The one-dimensional soft-Coulomb model of H₅²⁺

Three electrons on a continuous line repel by w(r) = 1/√(r² + 0.5625), in atomic units. Fixed nuclei of charges 1, 1, 1, 1 and 1 at x = −6, −3, 0, 3 and 6 attract each with v(x) = −1/√((x + 6)² + 0.5625) − 1/√((x + 3)² + 0.5625) − 1/√(x² + 0.5625) − 1/√((x − 3)² + 0.5625) − 1/√((x − 6)² + 0.5625). E is the lowest doublet, and E′ the second doublet. Nuclear repulsion is not included.

Bounds, including those on v, orbital energies and Onsager's cost, are rounded outwards (lower ones down, upper ones up). Gaps come from the printed numbers.

Cutting the line at ±12 with Neumann conditions can only lower E, and v ≥ −0.482 outside. With one, two or three electrons out there, their repulsion dropped and the rest bounded as below, the energy is at least −3.591 − 0.482 = −4.073, −1.964 − 2 × 0.482 = −2.928 or −3 × 0.482 = −1.446. So a lower bound for |x| < 12 holds on the whole line, up to −4.073.

At the nuclei, v(0) = −1/√36.5625 − 1/√9.5625 − 4/3 − 1/√9.5625 − 1/√36.5625 = −2.311, v(3) = −1/√81.5625 − 1/√36.5625 − 1/√9.5625 − 4/3 − 1/√9.5625 = −2.256 and v(6) = −1/√144.5625 − 1/√81.5625 − 1/√36.5625 − 1/√9.5625 − 4/3 = −2.016. Inside the cuts, orbitals 1 to 5 have energies of at least −1.964, −1.847, −1.723, −1.543, −1.473. Dropping w gives E ≥ −2 × 1.964 − 1.847 = −5.775.

Onsager: w is positive definite, so the three electrons with countercharges 0.4, 0.6, 0.6, 0.6 and 0.4 at −6, −3, 0, 3 and 6 have energy ≥ 0, self-terms included. In place of their repulsion, v becomes −0.6/√((x + 6)² + 0.5625) − 0.4/√((x + 3)² + 0.5625) − 0.4/√(x² + 0.5625) − 0.4/√((x − 3)² + 0.5625) − 0.6/√((x − 6)² + 0.5625), at a cost of ½(3 + 0.4² + 0.6² + 0.6² + 0.6² + 0.4²)w(0) + 1.2w(3) + 0.84w(6) + 0.48w(9) + 0.16w(12) ≤ 3.527. The new levels inside the cuts give E ≥ −2 × 0.863 − 0.828 − 3.527 = −6.081, worse than dropping w.

A preliminary trial state gives E ≤ −4.85. Bazley's inequality w ≥ P[P(w + c)⁻¹P]⁻¹P − c holds for any projection P and shift c > 0. If P keeps the orbital products with energy under the cutoff −4.85 + 3c, all others stay at or above −4.85, and a finite matrix gives the bound. Projected singly, the pairs in the orbitals (1,1,2), even or odd under exchange, would trade means for harmonic means:
pair | number | ⟨w⟩ | 1/⟨1/(w + 0.2)⟩ − 0.2
(1,1) even | 1 | 0.595 | 0.454
(1,2) odd | 1.5 | 0.429 − 0.165 ≈ 0.264 | 0.236
(1,2) even | 0.5 | 0.429 + 0.165 ≈ 0.594 | 0.461
First order is about −5.775 + 0.595 + 1.5 × 0.264 + 0.5 × 0.594 ≈ −4.487. The cutoff −4.25 keeps 96 doublets and gives −4.861. The best trial state's main configurations in the first eight orbitals have these uncertified weights.
orbitals | energy | in that matrix's lowest state | in the best trial state
(1,1,2) | −2 × 1.964 − 1.847 = −5.775 | 0.3573 | 0.3504
(1,2,3) | −1.964 − 1.847 − 1.723 = −5.534 | 0.2680 | 0.2673
(1,1,4) | −2 × 1.964 − 1.543 = −5.471 | 0.1280 | 0.1284
(1,3,4) | −1.964 − 1.723 − 1.543 = −5.230 | 0.0840 | 0.0851
(1,2,5) | −1.964 − 1.847 − 1.473 = −5.284 | 0.0590 | 0.0600
(2,3,3) | −1.847 − 2 × 1.723 = −5.293 | 0.0484 | 0.0499
(2,2,4) | −2 × 1.847 − 1.543 = −5.237 | 0.0153 | 0.0155
all others | – | 0.0400 | 0.0434

Rayleigh–Ritz with walls at ±12 gives upper bounds, and gaps are relative to w's effect, 0.916.
c | cutoff | Neumann states | lower | upper | gap | time
0.2 | −4.25 | 96 | −4.8604 | −4.8580 | 0.26% | 60 ms
0.5 | −3.35 | 308 | −4.85932 | −4.85870 | 0.068% | 0.12 s
1 | −1.85 | 943 | −4.85901 | −4.85883 | 0.020% | 0.56 s
So −4.85901 ≤ E ≤ −4.85883. The trial state has ⟨Σw⟩ ≈ 0.667 and largest natural occupations 1.535, 0.994, 0.410, 0.043, with 0.476, 0.638, 0.772, 0.638 and 0.476 electrons nearest to x = −6, −3, 0, 3 and 6.

The same method encloses the other state.
state | bound without w (inside the cuts) | main orbitals and weight | lower | upper | minus E
second doublet | −5.658 | (1,2,2), 29% | −4.84304 | −4.84284 | [0.01579, 0.01617]

Moving the five nuclei gives:
spacings | nuclear repulsion | that plus E | E′ − E
2, 2, 2, 2 | 4w(2) + 3w(4) + 2w(6) + w(8) = 3.0650 | [−2.92186, −2.92100] | [0.07667, 0.07841]
2.5, 2.5, 2.5, 2.5 | 4w(2.5) + 3w(5) + 2w(7.5) + w(10) = 2.4909 | [−2.84977, −2.84899] | [0.03435, 0.03595]
3, 3, 3, 3 | 4w(3) + 3w(6) + 2w(9) + w(12) = 2.094288 | [−2.76473, −2.76454] | [0.01579, 0.01617]
3.5, 3.5, 3.5, 3.5 | 4w(3.5) + 3w(7) + 2w(10.5) + w(14) = 1.8049 | [−2.68856, −2.68827] | [0.00691, 0.00760]
4.5, 4.5, 4.5, 4.5 | 4w(4.5) + 3w(9) + 2w(13.5) + w(18) = 1.4124 | [−2.58395, −2.58388] | [0.00137, 0.00155]
The total rises at each step outwards.